Projector identities for a valence-bond solid on an open chain of five sites

H is a sum over bonds i–j of polynomials in x = Sᵢ·Sⱼ (ħ = 1). Enclose its lowest eigenvalue E₀ for
  (a) spins 1/2, 3/2, 2, 3/2, 1/2, with 4x on 1–2, 4–5; 2x² + 14x on 2–3, 3–4
  (b) spins 1, 3/2, 1, 3/2, 1, with 2x on 1–2, 4–5; 2x² + 6x on 2–3, 3–4
  (c) spins 1, 2, 2, 2, 1, with x on 1–2, 4–5; x³ + 14x² + 65x on 2–3, 3–4

Bounds are rounded outwards (lower ones down, upper ones up). Percentages come from the rounded numbers as printed.

(a) On a bond of total spin S, x = [S(S+1) − sᵢ(sᵢ+1) − sⱼ(sⱼ+1)]/2, which gives each term's whole spectrum:
bonds | S | x | term
1–2, 4–5 | 1, 2 | −5/4, 3/4 | −5, 3
2–3, 3–4 | 1/2, 3/2, 5/2, 7/2 | −9/2, −3, −1/2, 3 | −45/2, −24, −13/2, 60
The least values give E₀ ≥ 2·(−5) + 2·(−24) = −58.

Following Affleck, Kennedy, Lieb and Tasaki, split each spin s into 2s spins ½, put m singlets on each bond, and symmetrize each site. A bond then has S ≤ sᵢ + sⱼ − m. Expanding this state in coherent states shows that its ⟨x⟩ is (sᵢ + 1)(sⱼ + 1) times the mean of Ωᵢ·Ωⱼ for unit vectors with the weight Π(1 − Ωᵢ·Ωⱼ)ᵐ. On a bond in no loop, that mean is −m/(m + 2). In the valence-bond state,
  1–2, 4–5: m = 1 and S ≤ 1, so x = −5/4 and the term is −5
  2–3, 3–4: m = 2 and S ≤ 3/2, so (2x + 9)(x + 3) = 2x² + 15x + 27 vanishes and the term is −27 − x, with ⟨x⟩ = (5/2)·3·(−1/2) = −15/4
This gives ⟨H⟩ = 2·(−5) + 2·(−93/4) = −113/2 = −56.5.

Hence −58 ≤ E₀ ≤ −56.5, a gap of 10% of the combined range of the leftover multiples of x (15). Numerically (uncertified) E₀ ≈ −56.5779, so the lower bound has 95% of the slack.

(b) The spectra are
bonds | S | x | term
1–2, 4–5 | 1/2, 3/2, 5/2 | −5/2, −1, 3/2 | −5, −2, 3
2–3, 3–4 | 1/2, 3/2, 5/2 | −5/2, −1, 3/2 | −5/2, −4, 27/2
The least values give E₀ ≥ 2·(−5) + 2·(−4) = −18.

In the valence-bond state,
  1–2, 4–5: m = 2 and S ≤ 1/2, so x = −5/2 and the term is −5
  2–3, 3–4: m = 1 and S ≤ 3/2, so (2x + 5)(x + 1) = 2x² + 7x + 5 vanishes and the term is −5 − x, with ⟨x⟩ = 2·(5/2)·(−1/3) = −5/3
This gives ⟨H⟩ = 2·(−5) + 2·(−10/3) = −50/3 ≤ −16.6666.

Hence −18 ≤ E₀ ≤ −16.6666, a gap of 17% of the combined range of the leftover multiples of x (8). Numerically E₀ ≈ −16.8054, so the lower bound has 90% of the slack.

(c) The spectra are
bonds | S | x | term
1–2, 4–5 | 1, 2, 3 | −3, −1, 2 | −3, −1, 2
2–3, 3–4 | 0, 1, 2, 3, 4 | −6, −5, −3, 0, 4 | −102, −100, −96, 0, 548
The least values give E₀ ≥ 2·(−3) + 2·(−102) = −210.

In the valence-bond state,
  1–2, 4–5: m = 2 and S ≤ 1, so x = −3 and the term is −3
  2–3, 3–4: m = 2 and S ≤ 2, so (x + 6)(x + 5)(x + 3) = x³ + 14x² + 63x + 90 vanishes and the term is −90 + 2x, with ⟨x⟩ = 3·3·(−1/2) = −9/2
This gives ⟨H⟩ = 2·(−3) + 2·(−99) = −204.

Hence −210 ≤ E₀ ≤ −204, a gap of 15% of the combined range of the leftover multiples of x (40). Numerically E₀ ≈ −205.0873, so the lower bound has 82% of the slack.